Three-photon Rabi model with a Kerr term: can a converged truncation be trusted?

A doublet (σz = ±1, σ₊ = σ₋† = |↑⟩⟨↓|) couples to an untruncated oscillator a. In units of a's quantum,
H = a†a + 2.5σz + 0.0125a†²a² + 0.1(a³ + a†³)(σ₊ + σ₋).
Among the states that H connects to |0,↓⟩ (no quanta), the lowest level seems to settle when a few are kept. Is that plateau the sector's ground energy?

Bounds are rounded outwards (lower ones down, upper ones up). Gaps and percentages come from the printed numbers, and the percentage for the plateau is rounded up.

a³σ₊ annihilates |0,↓⟩, and a†³σ₊ and a†³σ₋ alternately generate |0,↓⟩, |3,↑⟩, |6,↓⟩, |9,↑⟩, |12,↓⟩, …. In this chain d(n) = ⟨n|H|n⟩ and β(n) = ⟨n−1|H|n⟩², counting sites from 0.
|6j,↓⟩: d(2j) = 6j − 2.5 + 0.0125(6j)(6j−1) = 0.45j² + 5.925j − 2.5, β(2j) = 0.01(6j)(6j−1)(6j−2).
|6j+3,↑⟩: d(2j+1) = (6j+3) + 2.5 + 0.0125(6j+3)(6j+2) = 0.45j² + 6.375j + 5.575, β(2j+1) = 0.01(6j+3)(6j+2)(6j+1).
Thus d = −2.5, 5.575, 3.875, 12.4, 11.15, 20.125, 19.325, 28.75, … and β = 0, 0.06, 1.2, 5.04, 13.2, 27.3, 48.96, 79.8, ….

Cut after sites 1, 2, 3, 4, 6 and 8, the chain gives the upper bounds −2.50742351, −2.50760014, −2.50761026, −2.50761101, −2.50761110 and −2.50761110.

Further along, a flat wave of alternating sign has about this energy:
n | (d(n) + d(n+1))/2 | β(n+1) | β(n+2) | mean d minus both √β
2 | 8.1375 | 5.04 | 13.2 | 2.26
4 | 15.6375 | 27.3 | 48.96 | 3.42
10 | 43.5375 | 327.36 | 428.4 | 4.75
20 | 108.0375 | 2382.66 | 2745.6 | 6.83
40 | 304.5375 | 18157.26 | 19530 | 30.0
100 | 1434.0375 | 275433.06 | 283723.2 | 377
200 | 5116.5375 | 2181666.06 | 2214445.2 | 2151
400 | 19231.5375 | 17366532.06 | 17496889.2 | 10881

For any weight q > 0, a link can lower the energy by at most qψ(n)² + (β/q)ψ(n−1)², by a completed square. So H ≥ diag R, with R(n) = d(n) − q(n) − β(n+1)/q(n+1) and q(0) = 0. The weights q(2j) = 0.0125(6j)(6j−1) and q(2j+1) = 0.0125(6j+3)(6j+2) give
R(2j) = 0.45j² + 5.925j − 2.5 − 0.0125(6j)(6j−1) − 0.8(6j+1) = 1.2j − 3.3,
R(2j+1) = 0.45j² + 6.375j + 5.575 − 0.0125(6j+3)(6j+2) − 0.8(6j+4) = 1.2j + 2.3.
So the lowest energy is E ≥ R(0) = −3.3.

Now keep up to 7 sites exact. Beyond site 6, R(n) ≥ R(8) = 1.5 ≥ x = −2.50763, so there the pivots of H − x, eliminated inwards by p(n) = d(n) − x − β(n+1)/p(n+1), are at least q(n). From q(7) = 5.25, rounding down:
p(6): 21.83263 − 79.8/5.25 → 6.63263
p(5): 22.63263 − 48.96/6.63263 → 15.25094
p(4): 13.65763 − 27.3/15.25094 → 11.86757
p(3): 14.90763 − 13.2/11.86757 → 13.79535
p(2): 6.38263 − 5.04/13.79535 → 6.01728
p(1): 8.08263 − 1.2/6.01728 → 7.8832
p(0): 0.00763 − 0.06/7.8832 → 0.00001
All are positive, so E ≥ −2.50763. Each row below is a separate certificate, whose pivots keep more digits than the worked ones. With S = d(0) − E ≈ 0.00761:
last site kept | lower (pivots) | upper (chain cut there) | gap/S | time
1 | −2.5123 | −2.5074 | 0.64 | 5 ms
2 | −2.5092 | −2.5076 | 0.21 | 5 ms
3 | −2.507624 | −2.507610 | 0.0018 | 4 ms
4 | −2.5076144 | −2.5076110 | 4.5e-4 | 5 ms
5 | −2.50761123 | −2.50761109 | 1.8e-5 | 5 ms
6 | −2.507611137 | −2.507611102 | 4.6e-6 | 6 ms

So the plateau is the lowest level, to within 0.0005% of S. The last trial state peaks on site 0, |0,↓⟩, with ⟨a†a⟩ ≈ 0.00309 and ⟨σz⟩ ≈ −0.998 (uncertified). The first bound is short by 10412% of S.